Testing whether energies add for a linear rotor in an axial field

(a) A linear rotor has H = L² + V with V = −6 cos θ + 2 cos²θ + cos³θ, in units of its rotational constant. E₀ is its lowest energy. The ground state has no node, so work among functions of θ alone. Here ∇²ψ = ψ″ + ψ′ cot θ, with weight sin θ. With c = cos θ ∈ [−1, 1], V = c³ + 2c² − 6c. Let e₁ and e₂ be the corresponding energies with V replaced by V₁ = c³ and by V₂ = 2c² − 6c. Prove or refute the claim E₀ ≥ e₁ + e₂.
(b) As in (a), with V = −6 cos θ + 2 cos²θ + 2 cos³θ (which becomes 2c³ + 2c² − 6c), V₁ = −6c and V₂ = 2c³ + 2c².
(c) As in (a), with V = −6 cos θ + 2 cos²θ + 16 cos³θ (which becomes 16c³ + 2c² − 6c), V₁ = −6c and V₂ = 16c³ + 2c².

Bounds are rounded outwards (lower ones down, upper ones up). Percentages and bounds on e₁ + e₂ come from the rounded numbers as printed.

(a) Adding the two Hamiltonians counts the kinetic energy twice, so the claim is not automatic. For real W(θ), integrating ‖ψ′ + Wψ‖² by parts gives H = A†A + U, with A = d/dθ + W and U = V + div W − W², where div W = W′ + W cot θ. As A†A ≥ 0, H ≥ inf U, and a number lies under U if the difference can be written with no negative term.

For V₁. Take ψ = 1 − c/4, so that ψ′ = (1/4) sin θ. Averaging over the normalized measure, ⟨cⁿ⁺²⟩/⟨cⁿ⟩ = (n + 1)/(n + 3) and odd moments vanish, so ⟨c²⟩ = 1/3 and ⟨c⁴⟩ = 1/5. Then
  norm = ⟨c²/16 − c/2 + 1⟩ = 1/48 + 1 = 49/48
  kinetic = ⟨−c²/16 + 1/16⟩ = −1/48 + 1/16 = 1/24
  potential = ⟨c⁵/16 − c⁴/2 + c³⟩ = −1/10
and e₁ ≤ (1/24 − 1/10)/(49/48) = −2/35 < −0.05.

For V₂. Take ψ = 1 + 2c + c², so that ψ′ = (−2c − 2) sin θ. Averaging over the normalized measure, ⟨cⁿ⁺²⟩/⟨cⁿ⟩ = (n + 1)/(n + 3) and odd moments vanish, so ⟨c²⟩ = 1/3, ⟨c⁴⟩ = 1/5 and ⟨c⁶⟩ = 1/7. Then
  norm = ⟨c⁴ + 4c³ + 6c² + 4c + 1⟩ = 1/5 + 2 + 1 = 16/5
  kinetic = ⟨−4c⁴ − 8c³ + 8c + 4⟩ = −4/5 + 4 = 16/5
  potential = ⟨2c⁶ + 2c⁵ − 12c⁴ − 28c³ − 22c² − 6c⟩ = 2/7 − 12/5 − 22/3 = −992/105
and e₂ ≤ (16/5 − 992/105)/(16/5) = −41/21 < −1.95.

For V. With W = (bc + a) sin θ, U = b²c⁴ + (2ab + 1)c³ + (a² − b² + 3b + 2)c² + (−2ab + 2a − 6)c − a² − b, and inf U is largest near a = 1.54 and b = −0.832. For W = (31/20 − 17c/20) sin θ,
  div W = −51c²/20 + 31c/10 + 17/20 and W² = −289c⁴/400 + 527c³/200 − 42c²/25 − 527c/200 + 961/400
  U = 289c⁴/400 − 327c³/200 + 113c²/100 − 53c/200 − 621/400
  U + 8/5 = (1 − c)[(1 − c)[(289/400)(c − 38/289)² + 347/23120] + 1/50] ≥ 0
so E₀ ≥ −8/5 = −1.6.

So e₁ + e₂ ≤ −2.00 < −1.60 ≤ E₀, and the claim is true here. Numerically (uncertified) e₁ ≈ −0.061, e₂ ≈ −1.966 and E₀ ≈ −1.561, so the sum is off by 31% of the zero-point energy (1.49).

(b) For V₁. Take ψ = 1 + 2c + c², so that ψ′ = (−2c − 2) sin θ. Averaging over the normalized measure, ⟨cⁿ⁺²⟩/⟨cⁿ⟩ = (n + 1)/(n + 3) and odd moments vanish, so ⟨c²⟩ = 1/3 and ⟨c⁴⟩ = 1/5. Then
  norm = ⟨c⁴ + 4c³ + 6c² + 4c + 1⟩ = 1/5 + 2 + 1 = 16/5
  kinetic = ⟨−4c⁴ − 8c³ + 8c + 4⟩ = −4/5 + 4 = 16/5
  potential = ⟨−6c⁵ − 24c⁴ − 36c³ − 24c² − 6c⟩ = −24/5 − 8 = −64/5
and e₁ ≤ (16/5 − 64/5)/(16/5) = −3.

For V₂. Take ψ = 1 − c/2, so that ψ′ = (1/2) sin θ. Averaging over the normalized measure, ⟨cⁿ⁺²⟩/⟨cⁿ⟩ = (n + 1)/(n + 3) and odd moments vanish, so ⟨c²⟩ = 1/3 and ⟨c⁴⟩ = 1/5. Then
  norm = ⟨c²/4 − c + 1⟩ = 1/12 + 1 = 13/12
  kinetic = ⟨−c²/4 + 1/4⟩ = −1/12 + 1/4 = 1/6
  potential = ⟨c⁵/2 − 3c⁴/2 + 2c²⟩ = −3/10 + 2/3 = 11/30
and e₂ ≤ (1/6 + 11/30)/(13/12) = 32/65 < 0.50.

For V. With W = a sin θ, U = 2c³ + (a² + 2)c² + (2a − 6)c − a², and inf U is largest near a = 0.755. For W = sin θ,
  div W = 2c and W² = 1 − c²
  U = 2c³ + 3c² − 4c − 1
  U + 17/8 = 2c³ + 3c² − 4c + 9/8 = (c − 1/2)²(2c + 9/2) + c²/2 ≥ 0
so E₀ ≥ −17/8 > −2.13.

So e₁ + e₂ ≤ −2.50 < −2.13 ≤ E₀, and the claim is true here. Numerically (uncertified) e₁ ≈ −3.060, e₂ ≈ 0.467 and E₀ ≈ −1.190, so the sum is off by 104% of the zero-point energy (1.35).

(c) For V₁. Take ψ = 1 + c, so that ψ′ = −sin θ. Averaging over the normalized measure, ⟨cⁿ⁺²⟩/⟨cⁿ⟩ = (n + 1)/(n + 3) and odd moments vanish, so ⟨c²⟩ = 1/3. Then
  norm = ⟨c² + 2c + 1⟩ = 1/3 + 1 = 4/3
  kinetic = ⟨−c² + 1⟩ = −1/3 + 1 = 2/3
  potential = ⟨−6c³ − 12c² − 6c⟩ = −4
and e₁ ≤ (2/3 − 4)/(4/3) = −5/2 = −2.5.

For V₂. Take ψ = 1 − 7c + 7c², so that ψ′ = (7 − 14c) sin θ. Averaging over the normalized measure, ⟨cⁿ⁺²⟩/⟨cⁿ⟩ = (n + 1)/(n + 3) and odd moments vanish, so ⟨c²⟩ = 1/3, ⟨c⁴⟩ = 1/5 and ⟨c⁶⟩ = 1/7. Then
  norm = ⟨49c⁴ − 98c³ + 63c² − 14c + 1⟩ = 49/5 + 21 + 1 = 159/5
  kinetic = ⟨−196c⁴ + 196c³ + 147c² − 196c + 49⟩ = −196/5 + 49 + 49 = 294/5
  potential = ⟨784c⁷ − 1470c⁶ + 812c⁵ − 98c⁴ − 12c³ + 2c²⟩ = −210 − 98/5 + 2/3 = −3434/15
and e₂ ≤ (294/5 − 3434/15)/(159/5) = −2552/477 < −5.35.

For V. With W = ac² sin θ, U = a²c⁶ − a²c⁴ + (4a + 16)c³ + 2c² − (2a + 6)c, and inf U is largest near a = −3.25. For W = −4c² sin θ,
  div W = 8c − 16c³ and W² = 16c⁴ − 16c⁶
  U = 16c⁶ − 16c⁴ + 2c² + 2c
  U + 14/5 = 16c⁶ − 16c⁴ + 2c² + 2c + 14/5 = (c + 4/5)²[16c²(c − 4/5)² + (112/25)(c − 4/5)² + 738/625] + (346c/3125 + 654/3125) ≥ 0
so E₀ ≥ −14/5 = −2.8.

So e₁ + e₂ ≤ −7.85 < −2.80 ≤ E₀, and the claim is true here. Numerically (uncertified) e₁ ≈ −3.060, e₂ ≈ −6.335 and E₀ ≈ −1.432, so the sum is off by 121% of the zero-point energy (6.57).